A particle in a convex hexagon

The vertices are A(0, 0), B(7, 0), C(7, 5), D(4, 6), E(1, 6) and F(0, 5). Bound the lowest eigenvalue λ of the continuum −∇² with hard walls.

Bounds are rounded outwards (lower ones down, upper ones up), and mean energies are rounded up. Gaps and errors come from the printed bounds.

Each side has a linear function d that vanishes on it, and a point's distance from it is d/|∇d|.

side | function | length | value at (3, 3) | length/distance
AB | d₁ = y | 7 | 3 | 7/3
BC | d₂ = 7 − x | 5 | 4 | 5/4
CD | d₃ = 22 − x − 3y | √10 | 10 | 1
DE | d₄ = 6 − y | 3 | 3 | 1
EF | d₅ = x + 5 − y | √2 | 5 | 2/5
FA | d₆ = x | 5 | 3 | 5/3

The area is S = 40, the perimeter P = 24.576, and the last column adds up to Q = 7.6500. As d₁ + d₄ = 6, the inradius is R ≤ 6/(1 + 1) ≤ 3.000. With j = 2.4048255… the first zero of J₀, the classical inequalities for convex regions give:

name | inequality | bound
Hersch | λ ≥ (π/2R)² | 0.2741
Makai | λ ≥ (πP/4S)² | 0.2328
Faber–Krahn | λ ≥ πj²/S | 0.4542
Pólya–Szegő | λ ≤ j²Q/2S | 0.5531
Pólya | λ ≤ (πP/2S)² | 0.9315

Next, |∇ψ|² = (∂yψ)² + (∂xψ)². The longest chords in these directions are 6×(0, 1) (between E and (1, 0)) and 7×(1, 0) (between F and C). On a chord t×v, the squared derivative along v costs at least π²/t², so λ ≥ π²(1/36 + 1/49) ≥ 0.4755.

Barta's bound is the infimum of −∇²φ/φ for a positive φ. With φ = d₁ d₂^0.9 d₃^0.1 d₄^0.9 d₅^0.1 d₆^0.9 that ratio is

0.09/d₂² + 0.9/d₃² + 0.09/d₄² + 0.18/d₅² + 0.09/d₆² + 0.6/(d₁d₃) + 1.8/(d₁d₄) + 0.2/(d₁d₅) − 0.18/(d₂d₃) + 0.18/(d₂d₅) + 1.62/(d₂d₆) − 0.54/(d₃d₄) − 0.04/(d₃d₅) + 0.18/(d₃d₆) − 0.18/(d₄d₅) − 0.18/(d₅d₆).

Exact Bernstein coefficients on 15 triangles show it to be at least 0.374. At (3.4, 3.1), where d = (3.1, 3.6, 9.3, 2.9, 5.3, 3.4), it is 0.3750. This bound is below Faber–Krahn's.

Crouzeix–Raviart elements prove λ₂ ≥ 1.09, so Temple's bound is mean − variance/(1.09 − mean). The trial states are d₁d₂d₃d₄d₅d₆ times a polynomial. The mean energy and variance below belong to the polynomial that is best for Temple, and Rayleigh's upper bound has its own.

degree | terms | mean | variance | Temple | Rayleigh | gap/Rayleigh | time
0 | 1 | 0.7120 | 0.392 | no bound | 0.7120 | – | 8 ms
1 | 3 | 0.5667 | 0.08065 | 0.4125 | 0.5480 | 25% | 10 ms
2 | 6 | 0.56602 | 0.0783 | 0.4165 | 0.5163 | 19% | 10 ms
4 | 15 | 0.57225 | 0.076914 | 0.4236 | 0.4975 | 15% | 20 ms
6 | 28 | 0.5660 | 0.0706 | 0.4312 | 0.4922 | 12% | 30 ms
8 | 45 | 0.55977 | 0.06431 | 0.4384 | 0.4906 | 11% | 50 ms

Lehmann–Goerisch with 561 quintic finite-element functions gives 0.4894263 ≤ λ ≤ 0.4894270. Measured from the latter, Temple's error at degree 8 is about 44 times Rayleigh's. At D, with 161.6°, ψ grows as r^1.11, but these polynomials as r².